Sturm sequences for a biaxial spin 4 in a field

A spin 4 has H = D(Sᶻ)² + bSᶻ + g[(S⁺)² + (S⁻)²]/2, in the sector of even Sᶻ. Enclose the two lowest levels E₀ and E₁ for
  (a) D = 1, b = 2, g = 2
  (b) D = 3, b = −3, g = 1
  (c) D = 2, b = 4, g = 1
  (d) D = 2, b = 2, g = 1

Bounds are rounded outwards (lower ones down, upper ones up), and square roots are rounded up. Percentages come from the rounded numbers as printed, and are rounded up.

(a) In the states with Sᶻ = 2k − 4, for k = 0 to 4, H is tridiagonal, and the squared element from k to k + 1 is cₖ = g²(k + 1)(2k + 1)(4 − k)(7 − 2k). The diagonal is d = (8, 0, 0, 8, 24), and c = (112, 360, 360, 112). With √c ≤ (10.6, 19, 19, 10.6), Gershgorin gives E₀ ≥ −38. Gaussian elimination writes H − E as a sum of squares, weighted by the pivots q₀ = d₀ − E and qₖ₊₁ = dₖ₊₁ − E − cₖ/qₖ. By Sylvester's law of inertia, as many are negative as there are levels below E. They are exact fractions, shown rounded:
E | pivots (rounded) | levels below E
−26.6 | 34.60, 23.36, 11.19, 2.43, 4.54 | 0
−26.5 | 34.50, 23.25, 11.02, 1.83, −10.78 | 1
−3 | 11.00, −7.18, 53.13, 4.22, 0.48 | 1
−2.9 | 10.90, −7.38, 51.71, 3.94, −1.54 | 2
So −26.6 < E₀ < −26.5 and −3 < E₁ < −2.9. E₁ − E₀ is 23.6 to within 0.5%.

(b) The diagonal is d = (60, 18, 0, 6, 36), and c = (28, 90, 90, 28). With √c ≤ (5.3, 9.5, 9.5, 5.3), Gershgorin gives E₀ ≥ −19.
E | pivots (rounded) | levels below E
−9.5 | 69.50, 27.10, 6.18, 0.93, 15.51 | 0
−9.4 | 69.40, 27.00, 6.07, 0.56, −4.26 | 1
9.3 | 50.70, 8.15, −20.35, 1.12, 1.78 | 1
9.4 | 50.60, 8.05, −20.58, 0.97, −2.20 | 2
So −9.5 < E₀ < −9.4 and 9.3 < E₁ < 9.4. E₁ − E₀ is 18.8 to within 0.6%.

(c) The diagonal is d = (16, 0, 0, 16, 48), and c = (28, 90, 90, 28). With √c ≤ (5.3, 9.5, 9.5, 5.3), Gershgorin gives E₀ ≥ −19.
E | pivots (rounded) | levels below E
−11.8 | 27.80, 10.79, 3.46, 1.80, 44.22 | 0
−11.7 | 27.70, 10.69, 3.28, 0.26, −46.69 | 1
4.5 | 11.50, −6.93, 8.48, 0.88, 11.84 | 1
4.6 | 11.40, −7.06, 8.15, 0.36, −33.60 | 2
So −11.8 < E₀ < −11.7 and 4.5 < E₁ < 4.6. E₁ − E₀ is 16.3 to within 0.7%.

(d) The diagonal is d = (24, 4, 0, 12, 40), and c = (28, 90, 90, 28). With √c ≤ (5.3, 9.5, 9.5, 5.3), Gershgorin gives E₀ ≥ −19.
E | pivots (rounded) | levels below E
−10.7 | 34.70, 13.89, 4.22, 1.38, 30.45 | 0
−10.6 | 34.60, 13.79, 4.07, 0.51, −4.51 | 1
6.1 | 17.90, −3.66, 18.46, 1.03, 6.58 | 1
6.2 | 17.80, −3.77, 17.65, 0.70, −6.09 | 2
So −10.7 < E₀ < −10.6 and 6.1 < E₁ < 6.2. E₁ − E₀ is 16.8 to within 0.6%.